Raising a lower bound a few operators at a time: one C=C bond of 1,3-pentadiene with its H6–C1–C2–C3 dihedral at 85°, in a state of higher spin

1,3-pentadiene (C₅H₈, SMILES C=C/C=C/C, with its heavy atoms numbered from the left), turned about its C1–C2 bond so that the dihedral H6–C1–C2–C3 is 85° (from 0°). Bond lengths in Å: C1–C2 1.33. We keep 4 electrons in 4 localized RHF/6-31G orbitals, and freeze the other 34. Filled in the mean field: 1 = σ(C1–C2), 2 = π(C1–C2). Empty: 3 = π*(C1–C2), 4 = σ*(C1–C2).

Let a_p and b_p remove an up and a down electron from orbital p, and E_pq = a_p†a_q + b_p†b_q. Then H = Σ h_pq E_pq + ½ Σ (pq|rs) (E_pq E_rs − δ_qr E_ps) is defined by these rounded integrals, with h_pq = h_qp and (pq|rs) = (qp|rs) = (rs|pq). Any others are set to zero. That can drop small repulsion integrals, apart from their mean field, which we add to h. With that and the rounding, this H is only a model of the active space. Energies are in millihartree.
h11 = −2567, h22 = −1671, h33 = −1495, h44 = −1246, h14 = −15, h23 = −10, h34 = −5
(11|11) = 761, (11|22) = 492, (11|33) = 516, (11|44) = 683, (22|22) = 424, (22|33) = 438, (22|44) = 478, (33|33) = 489, (33|44) = 519, (44|44) = 666
(12|12) = 53, (13|13) = 30, (14|14) = 146, (23|23) = 123, (24|24) = 26, (34|34) = 40
(11|14) = −6, (11|23) = −5, (22|14) = 13, (22|23) = 17, (33|14) = −25, (33|23) = −28, (33|24) = −2, (44|14) = −2, (44|23) = −2, (44|24) = −2
(12|13) = −3, (12|24) = 5, (12|34) = 41, (13|24) = 26, (13|34) = −7, (14|23) = 101, (14|34) = −2

Here we take a higher spin than the mean field has, and keep the same orbitals and geometry.

E₀ is the lowest energy of this finite-basis H for N↑ = 3 up and N↓ = 1 down electrons. Write u_p = a_p†a_p and d_p = b_p†b_p for the occupations. ⟨H⟩ is linear in the moments, the expectation values of normal-ordered products, which make up the reduced density matrices (RDMs). As H is real, we can take the state to be real, so that a product and its adjoint have the same moment. Minimizing ⟨H⟩ over all values of the moments that meet a chosen set of necessary conditions is a semidefinite program, and gives a lower bound (the variational 2-RDM method, or bootstrap).

The N-representability conditions that we impose are:
- Sum rules: ⟨(N↑ − 3)X⟩ = ⟨(N↓ − 1)X⟩ = 0, where X is 1, a_p†a_q or b_p†b_q.
- Products of occupations have the moments of some probability distribution over determinants. Any other moment has the box bounds ±0.5.
- The square O†O has ⟨O†O⟩ ≥ 0 for every real combination O of the operators in a chosen basis, so that their moment matrix ⟨A†B⟩ is positive semidefinite. It has a block for each way of changing N↑ and N↓: a†a (with b†b and 1), a†b, b†a, aa, ba, bb, a†a†, a†b†, b†b†, a, b, a† and b†. Complete blocks give the P (pair), Q (hole pair) and G (particle–hole) conditions.

This H is small enough to diagonalize, so we do that first. To make a trial state, we take the main kets of the exact lowest state, and optimize and round their amplitudes. This trial state, which we don't normalize, gives an upper bound. In its kets, pq creates the singlet pair a_p†b_q† + a_q†b_p†, pp creates a_p†b_p†, and a lone p creates a_p†.
ψ = 500|11 2 3⟩ − 29|44 2 3⟩ + 23|22 1 4⟩ + 11|14 2 3⟩ − 11|33 1 4⟩ + 4|11 2 4⟩ − 3|23 1 4⟩
Its energy is U ≈ −5303.399, and its correlation energy, counted from its first ket, is 12.4. The orbitals hold 1.99, 1.00, 1.00 and 0.01 electrons. By the gap we mean U minus the lower bound, and by a gain or loss a rise or fall of the lower bound. We also solve with complete blocks beforehand, and use that bound and E₀ to judge our progress and decide when to stop.

We start with an empty basis. The bound is then −7466.

At each step we look for single operators or small groups that would rule out the current minimizer, and shortlist them, mainly by cheap estimates that use ψ. We try each candidate by solving again, and keep the one that raises the bound most per operator. Those that we show or work through are picked afterwards: the winner, and a sample that favours large gains and violations. Choices are made before rounding, and ties or very near ties are broken arbitrarily. Gains, losses and computed bounds follow from the rounded gaps, so a very small gain or loss shows as zero. Moments, matrix entries, weights and other diagnostics are each rounded from unrounded values, so they can disagree in the last digits, or show as zero when small. Numbers are computed in floating point unless they are called proved. Proved bounds are rounded outwards, and the windows between them come from the printed numbers, as do percentages. By the minimizer we mean the optimal moments, taken near their analytic centre if they aren't unique.

The dual solution is a certificate: it writes ⟨H⟩ as the bound plus nonnegative terms, such as weighted squares. A term's slack is its value in ψ, so the slacks add up to the gap and show where the bound, or ψ, falls short. In a tight certificate, an operator's square can therefore have a large weight only if the operator nearly annihilates ψ. A certificate's split into squares isn't unique, so squares that we quote in different places can come from different splits.

Step 1. The gap is 2163. We try 12 candidates, and show 5.
Terms with most slack, taking at most one from each block: 292(0.5 + ⟨a1†b4†b1a4⟩) has 146; 292(0.5 + ⟨a1†b1†b4a4⟩) has 129.
The off-diagonal moments that lower the minimizer's energy most, relative to ψ, are ⟨a1†b4†b1a4⟩ = −0.5 (0.00 in ψ; coefficient 292 in ⟨H⟩, counting every term with this moment), ⟨a1†b1†b4a4⟩ = −0.5 (−0.06 in ψ; coefficient 292 in ⟨H⟩), ⟨a2†b3†b2a3⟩ = −0.5 (0.00 in ψ; coefficient 246 in ⟨H⟩) and ⟨a2†b2†b3a3⟩ = −0.5 (0.00 in ψ; coefficient 246 in ⟨H⟩).
Gains from some candidates: a2†a3, b1†b4 and b2†b3 → 284; b1†a1 and b4†a4 → 146; b4a1, b3a2, b2a3 and b1a4 → 403; a1†b4†, a2†b2†, a2†b3† and a3†b2† → 261; a2†b2† and a3†b2† → 35.
A larger group can help where its members can't. So when progress is slow, we may also add many of a block's operators at once, and repeatedly drop those that the certificate needs least. Of the groups along the way that are small enough for one step (never over 14) and keep over 15% of the gain that the pruning starts with, we take the one that gains most per operator. Blocks that are hardly violated or lack fewer than four operators are left out. A dash means that the operators added gain too little to be worth pruning, or that pruning left no such group.
block | lowest eigenvalue if complete | missing operators | gain from all | group left by pruning | its gain | per operator
a†a | −4.6 | 33 | 2163 | a1†a4, a2†a1, a2†a3, a3†a2, a3†a4, a4†a2, a4†a3, b1†b2, b1†b3, b1†b4, b2†b1, b2†b4, b3†b4, b4†b1 | 1142 | 82
a†b | −1.9 | 16 | 1803 | a1†b1, a1†b4, a2†b2, a2†b3, a3†b2, a3†b3, a4†b1, a4†b4 | 930 | 116
b†a | −1.8 | 16 | 816 | b1†a1, b1†a4, b4†a1, b4†a4 | 282 | 71
aa | −1.3 | 6 | 179 | – | – | –
ba | −2.7 | 16 | 1724 | b1a1, b2a1, b4a1, b1a2, b2a2, b3a2, b4a2, b1a3, b2a3, b3a3, b4a3, b1a4, b2a4, b4a4 | 1316 | 94
bb | −1.2 | 6 | 180 | – | – | –
a†a† | −0.72 | 6 | 150 | – | – | –
a†b† | −2.8 | 16 | 1718 | a1†b1†, a1†b2†, a1†b3†, a1†b4†, a2†b2†, a2†b3†, a3†b1†, a3†b2†, a3†b3†, a3†b4†, a4†b1†, a4†b2†, a4†b3†, a4†b4† | 1282 | 92
b†b† | −1.4 | 6 | 179 | – | – | –
a | −0.42 | 4 | 6 | – | – | –
b | −0.54 | 4 | 29 | – | – | –
a† | −0.69 | 4 | 22 | – | – | –
b† | −0.14 | 4 | 13 | – | – | –
We keep a1†b1, a1†b4, a2†b2, a2†b3, a3†b2, a3†b3, a4†b1 and a4†b4.

In tables, O combines the new operators, and perhaps some already in the basis, so that its square has a negative average at the minimizer.

Steps 2 to 8, showing only what we keep:
step | gap | add | O | ⟨O†O⟩ | in ψ | gain
2 | 1233 | a1†a4, b1†b4, b3†b2, d3 | b3†b2 − d3 + 0.8 a1†a4 + 0.8 b1†b4 | −4.2 | 0.01 | 262
3 | 971 | a3†a2 | a3†a2 + b1†b4 | −1.0 | 0.01 | 176
4 | 795 | a2†a3 | a2†a3 + b1†b4 | −1.0 | <0.01 | 161
5 | 634 | b2†b3 | b1†b4 + b2†b3 | −1.0 | <0.01 | 161
6 | 473 | u3 | a3†a2 + b1†b4 − 0.7 u3 | −0.91 | 0.47 | 67
7 | 406 | a1†b1†, a2†b2† | a1†b1† + a2†b2† | −1.0 | <0.01 | 53
8 | 353 | a1†b4†, a2†b3†, a3†b2†, a4†b1† | a1†b4† + a2†b3† + a3†b2† + a4†b1† | −4.0 | <0.01 | 157

Step 9. The gap is 195.5. We try 31 candidates, and show 8.
Slack in each block or other part of the certificate, leaving out any that rounds to zero: box bounds 190, a†a 4, a†b 1, a†b† 1.
Off the diagonal, the energy is lowered most by ⟨a3†b3†b4a4⟩ = −0.5 (0.00 in ψ; coefficient 80 in ⟨H⟩), ⟨a1†b1†b3a3⟩ = −0.5 (0.00 in ψ; coefficient 60 in ⟨H⟩) and ⟨a2†b2†b4a4⟩ = −0.5 (0.00 in ψ; coefficient 52 in ⟨H⟩).
add | O | ⟨O†O⟩ | in ψ | gain
u4 | u4 + b2†b3 | −1.0 | 0.01 | 13.0
b1†b2 | b1†b2 − b1†b4 | −1.5 | 0.01 | 4.0
b3†b4 | d3 − b3†b4 | −1.0 | <0.01 | 8.9
d4 | a2†a3 + d4 | −1.0 | <0.01 | 3.0
b3†a4, b4†a3 | b3†a4 − 0.4 b4†a3 | −0.23 | 0.17 | 31.5
b2a2, b3a3, b4a4 | b4a4 + 0.7 b2a2 + 0.7 b3a3 | −1.4 | <0.01 | 65.9
b3a3, b4a4 | b3a3 + b4a4 | −1.0 | <0.01 | 39.8
a3†b3† | a1†b4† − a3†b3† | −1.0 | <0.01 | 44.2
We keep a3†b3†, which puts a pair into π*(C1–C2).

Step 10. The gap is 151.3. We try 30 candidates, and show 12.
Terms with most slack: 80(0.5 + ⟨a3†b3†b4a4⟩) has 40; 52(0.5 + ⟨a2†b2†b4a4⟩) has 26.
(a) The minimizer has ⟨a2†b2†b4a4⟩ = −0.5 (0.00 in ψ; coefficient 52 in ⟨H⟩), ⟨u2⟩ = 1.00, ⟨u4⟩ = 0.01, ⟨d2⟩ = 0.00, ⟨d4⟩ = 0.01, ⟨u2d2⟩ = 0.00 and ⟨u4d4⟩ = 0.01. For O = a2†b2† + 0.4 a4†b4†,
⟨O†O⟩ = [1 − ⟨u2⟩ − ⟨d2⟩ + ⟨u2d2⟩] + 0.16[1 − ⟨u4⟩ − ⟨d4⟩ + ⟨u4d4⟩] + 0.8⟨a2†b2†b4a4⟩ = 0.00 + 0.16 − 0.40 = −0.24, against 0.16 in ψ.
Adding a4†b4† would constrain ⟨a3†b3†b4a4⟩, ⟨a2†b2†b4a4⟩ and ⟨u4b1†b4⟩, whose box-bound terms have slack 40 + 26 + 10 = 76. It gains 61.4.
(b) The minimizer has ⟨a3†b3†b4a4⟩ = −0.5 (0.00 in ψ; coefficient 80 in ⟨H⟩) and ⟨u3d3⟩ = 0.00. For O = b3a3 + b4a4,
⟨O†O⟩ = ⟨u3d3⟩ + ⟨u4d4⟩ + 2⟨a3†b3†b4a4⟩ = 0.00 + 0.01 − 1.00 = −0.99, against less than 0.01 in ψ.
Adding b3a3 and b4a4 would constrain ⟨a3†b3†b4a4⟩, whose box-bound term has slack 40. They gain 39.8.
(c) The minimizer has ⟨u3⟩ = 1.00, ⟨u3d4⟩ = 0.01 and ⟨u4d3⟩ = 0.00. For O = b3†a4 − 0.4 b4†a3,
⟨O†O⟩ = [⟨u4⟩ − ⟨u4d3⟩] + 0.16[⟨u3⟩ − ⟨u3d4⟩] + 0.8⟨a3†b3†b4a4⟩ = 0.01 + 0.16 − 0.40 = −0.23, against 0.17 in ψ.
Adding b3†a4 and b4†a3 would constrain ⟨a3†b3†b4a4⟩, whose box-bound term has slack 40. They gain 31.3.
Gains from other candidates: u2 → 6.2; a2†a4 → 3.9; u4 → 12.9; b1†b2 → 3.9; b1†b2 and b3†b4 → 25.8; b2†b4 → 3.6; b3†b4 → 8.9; b4†b3 → 3.9; a1†b3 → 2.0.
We keep a4†b4†, which puts a pair into σ*(C1–C2). To see why a1†b1† and a4†b4† go together, note that a1†b1†|44 2 3⟩ = a4†b4†|11 2 3⟩. These kets have amplitudes −29 and 500 in ψ, so they cancel in a1†b1† + 0.058 a4†b4†. Its square averages to 0 in ψ, against 0.0033 for a1†b1† alone. The new certificate has a4†b4† in the square of a1†b1† + 0.55 a3†b3† + 0.35 a2†b2† + 0.12 a4†b4† + …, with weight 594, and its cross terms with a4†b4† supply all of the coefficient 80 of ⟨a3†b3†b4a4⟩ in ⟨H⟩.

Step 11. The gap is 89.9. We try 29 candidates, and show 14.
Slack by part: box bounds 80, a†a 4, a†b 1, a†b† 5.
Terms with most slack: 30(0.5 + ⟨a1†a4†a3a2⟩) has 15; 30(0.5 + ⟨b1†b4†b3b2⟩) has 15; 20(0.5 − ⟨u4b1†b4⟩) has 10.
(a) The minimizer has ⟨d4a2†a4⟩ = 0.5 (0.00 in ψ; coefficient −4 in ⟨H⟩), ⟨d4⟩ = 0.01, ⟨u2d4⟩ = 0.01 and ⟨u4d4⟩ = 0.01. For O = a2†b4 + a4†b4,
⟨O†O⟩ = [⟨d4⟩ − ⟨u2d4⟩] + [⟨d4⟩ − ⟨u4d4⟩] − 2⟨d4a2†a4⟩ = 0.00 + 0.00 − 1.00 = −1.00, against less than 0.01 in ψ.
Adding a2†b4 would constrain ⟨b3†b4⟩ and ⟨d4a2†a4⟩, whose box-bound terms have slack 5 + 2 = 7. It gains 2.0.
(b) The minimizer has ⟨u4b1†b4⟩ = 0.5 (0.00 in ψ; coefficient −4 in ⟨H⟩) and ⟨u4d1⟩ = 0.00. For O = b1a4 − b4a4,
⟨O†O⟩ = ⟨u4d1⟩ + ⟨u4d4⟩ − 2⟨u4b1†b4⟩ = 0.00 + 0.01 − 1.00 = −0.99, against 0.01 in ψ.
Adding b1a4 and b4a4 would constrain ⟨u4b1†b4⟩, whose box-bound term has slack 10. They gain 10.0.
(c) The minimizer has ⟨u4b2†b3⟩ = −0.5 (0.00 in ψ; coefficient −4 in ⟨H⟩), ⟨u4⟩ = 0.01, ⟨d3⟩ = 0.00 and ⟨d2d3⟩ = 0. For O = u4 + b2†b3,
⟨O†O⟩ = ⟨u4⟩ + [⟨d3⟩ − ⟨d2d3⟩] + 2⟨u4b2†b3⟩ = 0.01 + 0.00 − 1.00 = −0.99, against 0.01 in ψ.
Adding u4 would constrain ⟨u4b1†b4⟩ and ⟨u4b2†b3⟩, whose box-bound terms have slack 10 + 3 = 13. It gains 13.0.
Gains from other candidates: u1 → 11.4; d1 → 11.4; b1†b2 → 4.0; b1†b2 and b3†b4 → 25.8; b3†b4 → 9.0; a1†b3 → 2.0; a3†b1 → 2.0; a4†b3 → 4.0; b4b1 and b3b2 → 15.0; a1†a4† and a2†a3† → 15.0; a4†b2† → 2.0.
We keep u4, which counts the up electrons in σ*(C1–C2).

Step 12. The gap is 76.9. We try 29 candidates, and show 10.
Off the diagonal, the energy is lowered most by ⟨a1†a4†a3a2⟩ = −0.5 (0.00 in ψ; coefficient 30 in ⟨H⟩), ⟨b1†b4†b3b2⟩ = −0.5 (0.00 in ψ; coefficient 30 in ⟨H⟩), ⟨a3†b3†b4a4⟩ = −0.09 (0.00 in ψ; coefficient 80 in ⟨H⟩) and ⟨a1†b1†b4a4⟩ = −0.077 (−0.058 in ψ; coefficient 292 in ⟨H⟩).
The minimizer has ⟨u4a1†a3⟩ = −0.5 (0.00 in ψ; coefficient 4 in ⟨H⟩), ⟨u3⟩ = 0.99, ⟨u4⟩ = 0.01 and ⟨u1u3⟩ = 0.99. For O = a1†a3 + u4,
⟨O†O⟩ = [⟨u3⟩ − ⟨u1u3⟩] + ⟨u4⟩ + 2⟨u4a1†a3⟩ = 0.00 + 0.01 − 1.00 = −0.99, against 0.01 in ψ.
Adding a1†a3 would constrain ⟨u4a1†a3⟩, ⟨a3†a4⟩ and ⟨u1a3†a4⟩, whose box-bound terms have slack 2 + 2 + 2 = 6. It gains 2.0.
Other candidates:
add | O | ⟨O†O⟩ | in ψ | gain
a3†a4 | a3†a4 − b1†b4 | −1.0 | 0.01 | 8.1
a4†a3 | a2†a3 − b1†b4 + 0.7 a4†a3 | −0.91 | 0.49 | 7.8
b2†b4 | b2†b3 − b2†b4 | −1.0 | <0.01 | 5.7
b3†b4 | d3 − b3†b4 | −1.0 | <0.01 | 9.0
a4†b2 | a2†b2 − a4†b2 | −0.70 | <0.001 | 0.0
a4†b3 | a2†b3 + a4†b3 | −1.0 | <0.01 | 4.0
b4b1, b3b2 | b4b1 + b3b2 | −1.0 | 0 | 15.0
a1†a4†, a2†a3† | a1†a4† + a2†a3† | −1.0 | 0 | 15.0
a2†b1† | a2†b1† + a4†b1† | −1.3 | <0.01 | 2.0
We keep b3†b4, which moves an electron from σ*(C1–C2) to π*(C1–C2). Since b3†b4 takes an electron from the nearly empty σ*(C1–C2), it nearly annihilates ψ, and its square averages to only 0.0038 there. The new certificate has b3†b4 in the square of d3 − 0.63 b3†b4 + 0.4 a1†a4 + 0.4 b1†b4 + …, with weight 8.0, and its cross terms with b3†b4 supply all of the coefficient −10 of ⟨b3†b4⟩ in ⟨H⟩.

Step 13. The gap is 67.9. We try 30 candidates, and show 10.
The minimizer has ⟨d3b2†b4⟩ = 0.5 (0.00 in ψ; coefficient −4 in ⟨H⟩), ⟨d3⟩ = 0.00, ⟨d4⟩ = 0.01 and ⟨d2d4⟩ = 0. For O = b2†b4 − d3,
⟨O†O⟩ = [⟨d4⟩ − ⟨d2d4⟩] + ⟨d3⟩ − 2⟨d3b2†b4⟩ = 0.01 + 0.00 − 1.00 = −0.99, against less than 0.01 in ψ.
Adding b2†b4 would constrain ⟨u3b2†b4⟩, ⟨u4b2†b4⟩ and ⟨d3b2†b4⟩, whose box-bound terms have slack 2 + 2 + 1 = 5. It gains 5.7.
Other candidates:
add | O | ⟨O†O⟩ | in ψ | gain
a1†a3 | a1†a3 + u4 | −1.0 | 0.01 | 1.9
a4†a1 | b3†b4 − 0.4 a4†a1 | −0.24 | 0.16 | 5.3
b1†b2 | b1†b2 − b1†b4 | −2.0 | 0.01 | 16.8
b4†b2 | d3 − b4†b2 | −1.0 | <0.01 | 5.8
a3†b1 | a3†b1 + a4†b4 | −1.0 | <0.01 | 2.0
a4†b3 | a2†b3 + a4†b3 | −1.0 | <0.01 | 4.0
b4b1, b3b2 | b4b1 + b3b2 | −1.0 | 0 | 15.0
a1†a4†, a2†a3† | a1†a4† + a2†a3† | −1.0 | 0 | 15.0
b1†b2†, b1†b4† | b1†b2† + b1†b4† | −2.0 | 0.01 | 2.0
We keep b1†b2, which moves an electron from π(C1–C2) to σ(C1–C2). Since b1†b2 puts an electron into the nearly full σ(C1–C2), it nearly annihilates ψ, and its square averages to only 0.0021 there. The new certificate has b1†b2 in the square of b3†b4 + 0.81 b1†b2 + 0.15 b3†b2 − 0.07 b1†b4 + …, with weight 19, and its cross terms with b1†b2 supply all of the coefficient 30 of ⟨b1†b4†b3b2⟩ in ⟨H⟩.

Step 14. The gap is 51.1. We try 29 candidates, and show 6.
Slack by part: box bounds 41, a†a 4, a†b 1, a†b† 5.
Off the diagonal, the energy is lowered most by ⟨a1†a4†a3a2⟩ = −0.5 (0.00 in ψ; coefficient 30 in ⟨H⟩), ⟨a3†b3†b4a4⟩ = −0.09 (0.00 in ψ; coefficient 80 in ⟨H⟩) and ⟨a1†b1†b4a4⟩ = −0.077 (−0.058 in ψ; coefficient 292 in ⟨H⟩).
The minimizer has ⟨a3†b4†b1a4⟩ = 0.5 (0.00 in ψ; coefficient −4 in ⟨H⟩), ⟨u4⟩ = 0.01, ⟨d4⟩ = 0.01, ⟨u3u4⟩ = 0.01 and ⟨d1d4⟩ = 0. For O = a3†a4 − b1†b4,
⟨O†O⟩ = [⟨u4⟩ − ⟨u3u4⟩] + [⟨d4⟩ − ⟨d1d4⟩] − 2⟨a3†b4†b1a4⟩ = 0.00 + 0.01 − 1.00 = −0.99, against 0.01 in ψ.
Adding a3†a4 would constrain ⟨u3a2†a4⟩, ⟨u4a1†a3⟩, ⟨a3†b4†b1a4⟩ and ⟨a3†a4⟩, whose box-bound terms have slack 2 + 2 + 2 + 2 = 8. It gains 8.0.
Other candidates:
add | O | ⟨O†O⟩ | in ψ | gain
a4†a3 | a2†a3 − b1†b4 + 0.7 a4†a3 | −0.91 | 0.49 | 8.4
d1 | a2†a3 − 0.8 d1 + 0.5 u3 | −0.71 | 0.091 | 5.9
a4a1, a3a2 | a4a1 + 0.4 a3a2 | −0.23 | 0.16 | 12.0
a1†a4†, a2†a3† | a1†a4† + a2†a3† | −1.0 | 0 | 15.0
a3†b4† | a3†b4† − a4†b1† | −1.0 | <0.01 | 4.0
We keep a4†a3, which moves an electron from π*(C1–C2) to σ*(C1–C2). The new certificate has a4†a3 in the square of b3†b4 + 0.69 b1†b2 − 0.49 u4 + 0.2 a4†a3 + …, with weight 50, and its cross terms with a4†a3 supply all of the coefficient −10 of ⟨a3†a4⟩ in ⟨H⟩.

Step 15. The gap is 42.7. We try 29 candidates, and show 10.
The minimizer has ⟨a1†a4†a3a2⟩ = −0.5 (0.00 in ψ; coefficient 30 in ⟨H⟩), ⟨u1⟩ = 0.99, ⟨u2⟩ = 1.00, ⟨u3⟩ = 0.99, ⟨u4⟩ = 0.01, ⟨u1u4⟩ = 0.01 and ⟨u2u3⟩ = 0.99. For O = a1†a4† + a2†a3†,
⟨O†O⟩ = [1 − ⟨u1⟩ − ⟨u4⟩ + ⟨u1u4⟩] + [1 − ⟨u2⟩ − ⟨u3⟩ + ⟨u2u3⟩] + 2⟨a1†a4†a3a2⟩ = 0.01 + 0.00 − 1.00 = −0.99, against 0 in ψ.
Adding a1†a4† and a2†a3† would constrain ⟨a1†a4†a3a2⟩, whose box-bound term has slack 15.0. They gain 14.9.
Other candidates:
add | O | ⟨O†O⟩ | in ψ | gain
a1†a3, a2†a4 | a1†a3 − a2†a4 | −1.0 | <0.01 | 19.1
a3†a4 | a3†a4 − b1†b4 | −1.0 | 0.01 | 4.3
a4†a1 | b3†b4 − 0.4 a4†a1 | −0.24 | 0.16 | 5.7
b2†b4 | u4 − b2†b4 | −1.0 | 0.01 | 3.9
a4†b3 | a2†b3 + a4†b3 | −1.0 | <0.01 | 4.8
b1†a2, b1†a3 | b1†a2 + b1†a3 | −1.0 | 0.01 | 2.9
a4a1, a3a2 | a4a1 + 0.4 a3a2 | −0.23 | 0.16 | 12.4
a2†b1† | a2†b1† + a4†b1† | −1.2 | <0.01 | 2.0
a3†b4† | a3†b4† − a4†b1† | −1.0 | <0.01 | 3.9
We keep a1†a3 and a2†a4.

Step 16. The gap is 23.63. We try 31 candidates, and show 11.
Slack by part: box bounds 13.0, a†a 6.5, a†b 1.1, a†b† 3.0.
Terms with most slack: the square of b1†b4 + 0.54 a1†a4 + 0.25 a3†a2 + 0.24 a2†a3 + … with weight 424 has 3.4; 6.0(0.5 + ⟨d4a2†a3⟩) has 3.0; the square of a3†b3† + 0.78 a2†b2† + 0.57 a1†b1† − 0.35 a1†b4† + … with weight 289 has 2.9.
(a) The minimizer has ⟨d4a2†a3⟩ = −0.5 (0.00 in ψ; coefficient −4 in ⟨H⟩), ⟨u3⟩ = 0.99, ⟨d4⟩ = 0.01 and ⟨u2u3⟩ = 0.99. For O = a2†a3 + d4,
⟨O†O⟩ = [⟨u3⟩ − ⟨u2u3⟩] + ⟨d4⟩ + 2⟨d4a2†a3⟩ = 0.00 + 0.01 − 1.00 = −0.99, against less than 0.01 in ψ.
Adding d4 would constrain ⟨d4a2†a3⟩ and ⟨d4a2†a4⟩, whose box-bound terms have slack 3.0 + 2.0 = 5.0. It gains 5.25.
(b) The minimizer has ⟨d1a2†a3⟩ = 0.5 (0.00 in ψ; coefficient −10 in ⟨H⟩), ⟨d1⟩ = 0.99 and ⟨u3d1⟩ = 0.99. For O = a2†a3 − 0.8 d1 + 0.5 u3,
⟨O†O⟩ = [⟨u3⟩ − ⟨u2u3⟩] + 0.64⟨d1⟩ + 0.25⟨u3⟩ − 1.6⟨d1a2†a3⟩ − 0.8⟨u3d1⟩ = 0.00 + 0.63 + 0.25 − 0.80 − 0.79 = −0.71, against 0.091 in ψ.
Adding d1 gains 6.13.
Gains from other candidates: u2, b2†b4 and b4†b2 → 8.04; a4†a1 → 6.12; d2 → 0.23; a2†b4 → 4.00; a3†b4 → 2.03; b1†a3 and b4†a4 → 1.97; b4a2 and b4a3 → 2.96; a2†b4† → 3.01; a3†b4† → 4.00.
We keep d1, which counts the down electrons in σ(C1–C2). Note that d1|11 2 3⟩ = u3|11 2 3⟩. So this ket of ψ is annihilated by d1 − u3. Its square averages to 0.004 in ψ, against 1.0 for d1 alone. The new certificate has d1 in the square of b1†b4 + 0.69 a1†a4 − 0.6 a2†a3 − 0.55 u3 + 0.5 d1 + 0.49 a3†a2 + …, with weight 59, and its cross terms with d1 supply −6.0 of the coefficient −10 of ⟨d1a2†a3⟩ in ⟨H⟩.

Step 17. The gap is 17.50. We try 30 candidates.
Slack by part: box bounds 10.0, a†a 5.2, a†b 0.5, a†b† 1.8.
Off the diagonal, the energy is lowered most by ⟨a3†b3†b4a4⟩ = −0.08 (0.00 in ψ; coefficient 80 in ⟨H⟩), ⟨a1†b1†b4a4⟩ = −0.074 (−0.058 in ψ; coefficient 292 in ⟨H⟩) and ⟨a3†b1†b2a4⟩ = −0.078 (−0.046 in ψ; coefficient 82 in ⟨H⟩).
As a check, we then solve for each operator not yet in block a†a, with these gains: the constant → 1.59; u1 → 0.43; a1†a2 → 0.00; a2†a1 → 0.14; u2 → 1.30; a3†a1 → 0.06; a3†a4 → 2.82; a4†a1 → 3.60; a4†a2 → 0.33; b1†b3 → 0.11; b2†b1 → 0.03; d2 → 1.45; b2†b4 → 4.04; b3†b1 → 0.19; b4†b1 → 2.92; b4†b2 → 4.06; b4†b3 → 2.84; d4 → 2.88.
And for each not yet in block a†b: a1†b2 → 2.00; a1†b3 → 0.00; a2†b1 → 0.03; a2†b4 → 4.03; a3†b1 → 2.08; a3†b4 → 2.34; a4†b2 → 3.14; a4†b3 → 2.78.
And for each not yet in block a†b†: a1†b2† → 2.00; a1†b3† → 1.70; a2†b1† → 0.00; a2†b4† → 3.01; a3†b1† → 0.88; a3†b4† → 4.00; a4†b2† → 2.03; a4†b3† → 0.86.
The best of these is also the best of our candidates. We keep b4†b2, which moves an electron from π(C1–C2) to σ*(C1–C2). The new certificate has b4†b2 in the square of b4†b2 + 0.99 a1†a3 + 0.89 b3†b4 + 0.58 b1†b2 + …, with weight 58.

Step 18. The gap is 13.44. We try 30 candidates, and show 6.
Terms with most slack: the square of b3†b4 + 0.5 a2†a4 + 0.3 b4†b2 + 0.29 b1†b2 + … with weight 161 has 2.8; 4.0(0.5 − ⟨a1†b3†b4a4⟩) has 2.0; 4.0(0.5 − ⟨d4a2†a4⟩) has 2.0.
The minimizer has ⟨a1†b3†b4a4⟩ = 0.5 (0.00 in ψ; coefficient −4 in ⟨H⟩), ⟨u1⟩ = 0.99, ⟨d4⟩ = 0.01, ⟨u1u4⟩ = 0.01 and ⟨d3d4⟩ = 0. For O = b3†b4 − 0.4 a4†a1,
⟨O†O⟩ = [⟨d4⟩ − ⟨d3d4⟩] + 0.16[⟨u1⟩ − ⟨u1u4⟩] − 0.8⟨a1†b3†b4a4⟩ = 0.01 + 0.16 − 0.40 = −0.23, against 0.16 in ψ.
Adding a4†a1 would constrain ⟨a1†b3†b4a4⟩, whose box-bound term has slack 2.0. It gains 3.67.
Other candidates:
add | O | ⟨O†O⟩ | in ψ | gain
u1 | a2†a4 − 0.7 u1 + 0.6 d1 | −0.33 | 0.012 | 0.39
a3†a4 | a3†a4 − b1†b4 | −1.0 | 0.01 | 2.81
a2†b4 | a2†b4 + a4†b4 | −1.0 | <0.01 | 2.02
a3†b1 | a3†b1 + a4†b4 | −1.0 | <0.01 | 2.11
b1†a3, b4†a2, b4†a4 | b4†a4 + 0.9 b1†a3 + 0.2 b4†a2 | −1.0 | 0.05 | 2.61
We keep a4†a1, which moves an electron from σ(C1–C2) to σ*(C1–C2). Note that b1†b4|44 2 3⟩ = a4†a1|11 2 3⟩. These kets have amplitudes −29 and 500 in ψ, so they cancel in b1†b4 + 0.058 a4†a1. Its square averages to 0.00048 in ψ, against 0.0038 for b1†b4 alone. The new certificate has a4†a1 in the square of b1†b4 + 0.13 a1†a4 + 0.11 a2†a3 + 0.07 a4†a1 + …, with weight 966, and its cross terms with a4†a1 supply 135 of the coefficient 292 of ⟨a1†b1†b4a4⟩ in ⟨H⟩.

Step 19. The gap is 9.77. We try 30 candidates, and show 8.
Terms with most slack: the square of b3†b4 + 0.68 a1†a3 + 0.67 b4†b2 + 0.2 b1†b2 + … with weight 192 has 2.6; 4.0(0.5 − ⟨d4a2†a4⟩) has 2.0; 4.0(0.5 − ⟨a3†b4†b1a4⟩) has 2.0.
(a) The minimizer has ⟨a3†a4⟩ = 0.10 (0.01 in ψ; coefficient −10 in ⟨H⟩) and ⟨a3†b4†b1a4⟩ = 0.5 (0.00 in ψ; coefficient −4 in ⟨H⟩). For A = u4, B = a1†a4, C = a4†a3 and D = b4†b1,
⟨A†A⟩ = ⟨u4⟩ = 0.0106
⟨A†B⟩ = 0, ⟨B†B⟩ = ⟨u4⟩ − ⟨u1u4⟩ = 0.0049
⟨A†C⟩ = ⟨a3†a4⟩ = 0.096, ⟨B†C⟩ = 0, ⟨C†C⟩ = ⟨u3⟩ − ⟨u3u4⟩ = 0.99
⟨A†D⟩ = ⟨u4b1†b4⟩ = −0.001, ⟨B†D⟩ = ⟨a1†b1†b4a4⟩ = −0.067, ⟨C†D⟩ = ⟨a3†b4†b1a4⟩ = 0.5, ⟨D†D⟩ = ⟨d1⟩ − ⟨d1d4⟩ = 0.99
So O = A + 0.9B − 0.2C + 0.15D has ⟨O†O⟩ = −0.010, against 0.053 in ψ.
Adding b4†b1 would constrain ⟨a3†b4†b1a4⟩, whose box-bound term has slack 2.0. It gains 2.89.
(b) The minimizer has ⟨a3†b4†b1a4⟩ = 0.5 (0.00 in ψ; coefficient −4 in ⟨H⟩), ⟨u3d4⟩ = 0.01 and ⟨u4d1⟩ = 0.00. For O = b4a3 − b1a4,
⟨O†O⟩ = ⟨u3d4⟩ + ⟨u4d1⟩ − 2⟨a3†b4†b1a4⟩ = 0.01 + 0.00 − 1.00 = −0.99, against less than 0.01 in ψ.
Adding b4a3 and b1a4 would constrain ⟨a3†b4†b1a4⟩, whose box-bound term has slack 2.0. They gain 1.99.
(c) The minimizer has ⟨d4a2†a4⟩ = 0.5 (0.00 in ψ; coefficient −4 in ⟨H⟩), ⟨d4⟩ = 0.01, ⟨u2d4⟩ = 0.01 and ⟨u4d4⟩ = 0.00. For O = a2†b4 + a4†b4,
⟨O†O⟩ = [⟨d4⟩ − ⟨u2d4⟩] + [⟨d4⟩ − ⟨u4d4⟩] − 2⟨d4a2†a4⟩ = 0.00 + 0.01 − 1.00 = −0.99, against less than 0.01 in ψ.
Adding a2†b4 would constrain ⟨d4a2†a4⟩, whose box-bound term has slack 2.0. It gains 2.00.
Gains from other candidates: a3†a4 → 2.62; d4 → 2.38; a3†b1 → 2.12; a4†b2 → 1.04; a1†b3† → 0.02.
We keep b4†b1, which moves an electron from σ(C1–C2) to σ*(C1–C2). Note that a1†a4|44 2 3⟩ = b4†b1|11 2 3⟩. These kets have amplitudes −29 and 500 in ψ, so they cancel in a1†a4 + 0.058 b4†b1. Its square averages to 0.00048 in ψ, against 0.0038 for a1†a4 alone. The new certificate has b4†b1 in the square of a1†a4 + 0.17 u4 + 0.12 b1†b4 + 0.07 b4†b1 + …, with weight 1165, and its cross terms with b4†b1 supply 154 of the coefficient 292 of ⟨a1†b1†b4a4⟩ in ⟨H⟩.

Step 20. The gap is 6.88. We try 30 candidates, and show 6.
Slack by part: box bounds 2.0, a†a 3.3, a†b† 1.6.
Terms with most slack: the square of a1†a4 − 0.89 b3†b4 − 0.31 b1†b2 + 0.2 u4 + … with weight 204 has 2.5; 4.0(0.5 − ⟨d4a2†a4⟩) has 2.0; the square of a2†b2† + 0.74 a3†b3† + 0.07 a1†b1† + 0.05 a4†b4† + … with weight 616 has 1.6.
Off the diagonal, the energy is lowered most by ⟨a3†b3†b4a4⟩ = −0.07 (0.00 in ψ; coefficient 80 in ⟨H⟩), ⟨d4a2†a4⟩ = 0.5 (0.00 in ψ; coefficient −4 in ⟨H⟩), ⟨a3†b1†b2a4⟩ = −0.068 (−0.046 in ψ; coefficient 82 in ⟨H⟩) and ⟨a1†b1†b4a4⟩ = −0.0608 (−0.0576 in ψ; coefficient 292 in ⟨H⟩).
add | O | ⟨O†O⟩ | in ψ | gain
d4 | a2†a4 − d4 | −1.0 | <0.01 | 2.15
a2†b4 | a2†b4 + a4†b4 | −1.0 | <0.01 | 2.00
b1†a3, b4†a2, b4†a4 | b4†a4 + 0.7 b1†a3 + 0.3 b4†a2 | −0.33 | 0.095 | 0.81
b4a2, b4a4 | b4a2 − b4a4 | −1.0 | 0.01 | 1.98
a3†b1† | a1†b1† − a3†b1† | −0.31 | 0.005 | 0.43
a4†b2† | a2†b2† + 0.4 a4†b2† | −0.25 | 0.16 | 2.08
We keep d4, which counts the down electrons in σ*(C1–C2).

If a square averages to −v at the minimizer, forcing it up to zero should raise the bound by about kv²/2, where k is its stiffness. A new operator often gains more than that, since it allows other squares too. One extra solve gives the stiffness of every square: 1/k = gᵀ(∇²Φ)⁻¹g, where g is the gradient of that average with respect to the independent moments, and Φ = −μ Σ log det is the interior-point solver's barrier, summed over the blocks and scalar inequalities, at the central path's point with μ = gap/200. These estimates can be a poor guide, so we leave them out at steps where box bounds account for much of the gap, and out of a step's table, or its set of worked examples, if that has an estimate far above the gap.

Step 21. The gap is 4.73. We try 30 candidates, and show 12.
Slack by part: a†a 3.20, a†b 0.01, a†b† 1.52.
(a) The minimizer has ⟨a3†b4†b1a4⟩ = 0.18 (0.00 in ψ; coefficient −4 in ⟨H⟩), ⟨u3d4⟩ = 0.00 and ⟨u4d1⟩ = 0.00. For O = b4a3 − b1a4,
⟨O†O⟩ = ⟨u3d4⟩ + ⟨u4d1⟩ − 2⟨a3†b4†b1a4⟩ = 0.00 + 0.00 − 0.36 = −0.36, against 0.004 in ψ.
Adding b4a3 and b1a4 would give the enlarged matrix the lowest eigenvalue −0.18, whose eigenvector's square has stiffness 15, which suggests a gain of 0.24. They gain 0.22. The new minimizer satisfies this square mainly by moving ⟨a3†b4†b1a4⟩ from 0.18 to 0.00.
(b) The minimizer has ⟨a3†b3†b4a4⟩ = −0.065 (0.00 in ψ; coefficient 80 in ⟨H⟩), ⟨u3d3⟩ = 0.00 and ⟨u4d4⟩ = 0.00. For O = b3a3 + b4a4,
⟨O†O⟩ = ⟨u3d3⟩ + ⟨u4d4⟩ + 2⟨a3†b3†b4a4⟩ = 0.000 + 0.000 − 0.130 = −0.130, against 0.004 in ψ.
Adding b3a3 and b4a4 would give eigenvalue −0.063 and stiffness 4100, so we expect 8.1, except that a gain can't exceed the gap. They gain 3.39.
(c) The minimizer has ⟨d1⟩ = 0.99, ⟨d4⟩ = 0.00 and ⟨u3d1⟩ = 0.99. For O = a3†b1 + a4†b4,
⟨O†O⟩ = [⟨d1⟩ − ⟨u3d1⟩] + [⟨d4⟩ − ⟨u4d4⟩] − 2⟨a3†b4†b1a4⟩ = 0.00 + 0.00 − 0.36 = −0.36, against less than 0.001 in ψ.
Adding a3†b1 would give eigenvalue −0.18 and stiffness 15, so we expect 0.24. It gains 0.27. The new minimizer satisfies this square mainly by moving ⟨a3†b4†b1a4⟩ from 0.18 to 0.00.
Gains from other candidates: the constant → 0.30; a1†a2 → 0.04; a2†a1 → 0.05; u2 → 0.08; a3†a4 → 0.85; d2 → 0.30; a1†b2 → 0.04; a3†b4 → 0.13; a3†b4† → 0.26.
We keep b3a3 and b4a4. The new certificate has b4a4 in the square of b3a3 + 0.44 b4a4, with weight 84, and its cross terms with b4a4 supply 74 of the coefficient 80 of ⟨a3†b3†b4a4⟩ in ⟨H⟩.

With 37 operators added, the bound is −5304.739 and the gap is 1.340. We stop here to keep the program small.

To judge what completing one block would gain, we can add up kv²/2 over the negative eigenvectors that it would have at the last minimizer:
block | lowest eigenvalue | Σ kv²/2 | gain
a†a | −0.32 | 0.65 | 1.322
a†b | −0.31 | 0.58 | 1.314
b†a | −0.31 | 0.57 | 0.877
aa | 0.0012 | 0 | 0.000
ba | −0.31 | 0.58 | 1.295
bb | −0.0027 | 0.14 | 0.188
a†a† | −0.043 | 0.047 | 0.125
a†b† | −0.31 | 0.58 | 1.059
b†b† | 0.0035 | 0 | 0.000
Completing every block, which gives all of P, Q and G, would leave a gap of 0.016. Adding the T1 and T2 conditions as well, ⟨O†O + OO†⟩ ≥ 0 for every cubic O, would leave 0.016.

To see which of the first 18 choices still matter, we take each out of the final basis in turn:
operators | gain when added | loss if removed now
a1†b1, a1†b4, a2†b2, a2†b3, a3†b2, a3†b3, a4†b1, a4†b4 | 930 | 244.0
a1†a4, b1†b4, b3†b2, d3 | 262 | 262.9
a3†a2 | 176 | 18.10
a2†a3 | 161 | 23.65
b2†b3 | 161 | 27.18
u3 | 67 | 40.8
a1†b1†, a2†b2† | 53 | 96.0
a1†b4†, a2†b3†, a3†b2†, a4†b1† | 157 | 155.0
a3†b3† | 44.2 | 37.1
a4†b4† | 61.4 | 0.046
u4 | 13.0 | 12.44
b3†b4 | 9.0 | 23.87
b1†b2 | 16.8 | 15.16
a4†a3 | 8.4 | 8.10
a1†a3, a2†a4 | 19.1 | 21.61
d1 | 6.13 | 0.515
b4†b2 | 4.06 | 4.70
a4†a1 | 3.67 | 2.86

The sum-of-squares certificate for the conditions that we chose, rounded to rational numbers and verified in exact arithmetic, proves E₀ ≥ −5304.740. These are some of its main squares:
weight | operator | slack
1189 | a1†a4 + 0.16 u4 + 0.12 b1†b4 + 0.08 b3†b2 + … | 0.60
1151 | b1†b4 + 0.08 d4 + 0.08 a3†a2 + 0.08 a2†a3 + … | 0.03
607 | a2†b3 + 0.42 a3†b2 − 0.09 a3†b3 − 0.07 a1†b4 + … | 0.01
355 | b1†b2 + 0.15 b2†b3 − 0.09 d4 − 0.09 d3 + … | 0.16
347 | a2†b2† + 0.53 a3†b3† − 0.17 a2†b3† + 0.15 a1†b1† + … | 0.01
177 | a3†b2 + 0.08 a1†b1 − 0.05 a1†b4 − 0.05 a4†b1 + … | 0.01
Note that a3†b2|22 1 4⟩ = a4†b1|11 2 3⟩. These kets have amplitudes 23 and 500 in ψ, so they cancel in a3†b2 − 0.046 a4†b1. Its square averages to 0 in ψ, against 0.0021 for a3†b2 alone.

With the trial state, we have proved −5304.740 ≤ E₀ ≤ −5303.398, a window of 1.342, or 11% of ψ's correlation energy. Our earlier diagonalization gave E₀ ≈ −5303.415, so the lower bound is off by 1.325 and the upper by 0.017.